Band bottom of a tetragonal array of quantum dots with space group P4/nmm

A particle in the infinite continuum has H = −∇²/(4π²) + V. The cell is spanned by perpendicular vectors of lengths 1, 1 and 0.8. With centres in fractional coordinates, V = −0.3 in balls of radius 0.29 centred at (1/4, 1/4, 0.15) and (3/4, 3/4, 0.85); and V = 0 elsewhere. Bound its least energy E₀.

Bounds are rounded outwards (lower ones down, upper ones up), and each term in a sum's upper bound is rounded up. Percentage widths come from the printed numbers.

The balls fill f = 2×(4π/3)×0.29³/0.8 ≈ 0.255401 of the cell. So ⟨V⟩ ≈ −0.0766203, its variance is σ² ≈ 0.017115, and −0.3 ≤ E₀ ≤ −0.07662. Wave vectors are listed in the reciprocal basis, so exp(2πi G·r) is periodic for integers G = (h, j, l), and |G|² = h² + j² + 1.5625l². The ground state is periodic, and every wave but the constant has kinetic energy t = |G|² ≥ 1. Temple's bound is ⟨V⟩ − σ²/(1 − 0.3 − ⟨V⟩) ≥ −0.0987. Capping all those t at 1 lowers H to 1 + V minus the projector on the constant. So E is a lower bound if 1 + V − E is positive, with harmonic mean at least 1. At E = −0.09623 that mean is 1/(0.255401/0.79623 + 0.744599/1.09623) ≈ 1.000001.

The Fourier coefficients are V(G) = V f F S, where F = 3(sin x − x cos x)/x³ at x = 2π|G| × radius, and S is the mean of exp(−2πi G·r) over the centres. Let w sum |V(G)|² over a set of equivalent G, so that by Parseval the w total σ². Among the first shells, it vanishes for (1, 0, 0) and (2, 1, 0). Off the constant, H ≥ t − 0.3, so by the Schur complement any E below 0.7 with Σ w/(t − 0.3 − E) ≤ ⟨V⟩ − E is a lower bound. Try E = −0.08359, with F and w calculated from unrounded values:

G | count | t | x | F | S | w | w/(t − 0.21641) ≤
(0, 0, 1) | 2 | 1.5625 | 2.28 | 0.569 | 0.588 | 0.0013117 | 0.000975
(1, 1, 0) | 4 | 2 | 2.58 | 0.475 | −1 | 0.0053088 | 0.002977
(1, 0, 1) | 8 | 2.5625 | 2.92 | 0.371 | −0.809 | 0.0042239 | 0.001801
(1, 1, 1) | 8 | 3.5625 | 3.44 | 0.221 | −0.588 | 0.0007915 | 0.000237
(2, 0, 0) | 4 | 4 | 3.64 | 0.168 | −1 | 0.0006635 | 0.000176
(2, 0, 1) | 8 | 5.5625 | 4.30 | 0.031 | −0.588 | 1.55×10⁻⁵ | 0.000003

The remaining 0.0048001, or 28% of σ², has t ≥ 6.25 and adds at most 0.000796. The total, 0.006965, is under ⟨V⟩ − E ≥ 0.006969, so E₀ ≥ −0.08359, which beats −0.09623.

In real space, cut out a ball of radius 0.373 around each dot, with a free (Neumann) wall, which can only lower the energy. These don't overlap, and H ≥ 0 between them. At E = −0.14493 the radial solution sin(qr)/r has q ≈ 2.47425, no node, and u′/u ≈ −0.6131 at r = 0.29. The outer solution, with decay rate 2.392 and no slope at the wall, has the lower value −0.6134 there. Joined, they make a positive u with Hu ≥ Eu, so E₀ ≥ −0.14493, which is no better than −0.08359.

Now keep all waves below t = Λ, and write [g] for a function's matrix in them. Schur's bound subtracts ([V²] − [V]²)/(Λ − 0.3 − E) from [V]. Capping the kinetic energy at Λ replaces [V] by [1/(Λ + V − E)]⁻¹ − Λ + E, since a positive g is at least [1/g]⁻¹. Either way, E is a lower bound if t plus that matrix has no eigenvalue below E.

waves | Λ | Ritz (upper) | Schur | capped | width/(⟨V⟩ − E₀) | time
1 | 1 | −0.076 | −0.099 | −0.097 | 346% | 3 ms
19 | 3.56 | −0.0819 | −0.0841 | −0.0840 | 35% | 3 ms
47 | 6.25 | −0.08246 | −0.08329 | −0.08328 | 13% | 6 ms
153 | 13 | −0.08264 | −0.08290 | −0.08290 | 4.3% | 26 ms
395 | 24.25 | −0.08267 | −0.08279 | −0.08279 | 2.0% | 0.3 s
1011 | 45 | −0.082696 | −0.082740 | −0.082740 | 0.72% | 2.7 s

So −0.082740 ≤ E₀ ≤ −0.082696. The table's percentages take ⟨V⟩ − E₀ as 0.0060757. From 153 waves on, the width falls about as Λ^−1.4. The Ritz state has kinetic energy 0.0064, and 30% of its weight in the balls, which fill 26%.

Second-order perturbation theory has Σw/t ≈ 0.0008395 + 0.0026544 + 0.0016484 + 0.0002222 + 0.0001659 + 0.0000028, plus at most 0.000769. Its energy, in [−0.08293, −0.08215], isn't placed on either side of E₀ by these bounds.

At other strengths:

V scaled by | ⟨V⟩ | capped, one wave | E₀ from 395 waves
−1 | 0.07662 | 0.06188 | [0.071092, 0.071190]
0.25 | −0.01916 | −0.02027 | [−0.019526, −0.019518]
1 | −0.07662 | −0.09623 | [−0.08279, −0.08267]
4 | −0.30648 | −0.66257 | [−0.4197, −0.4177]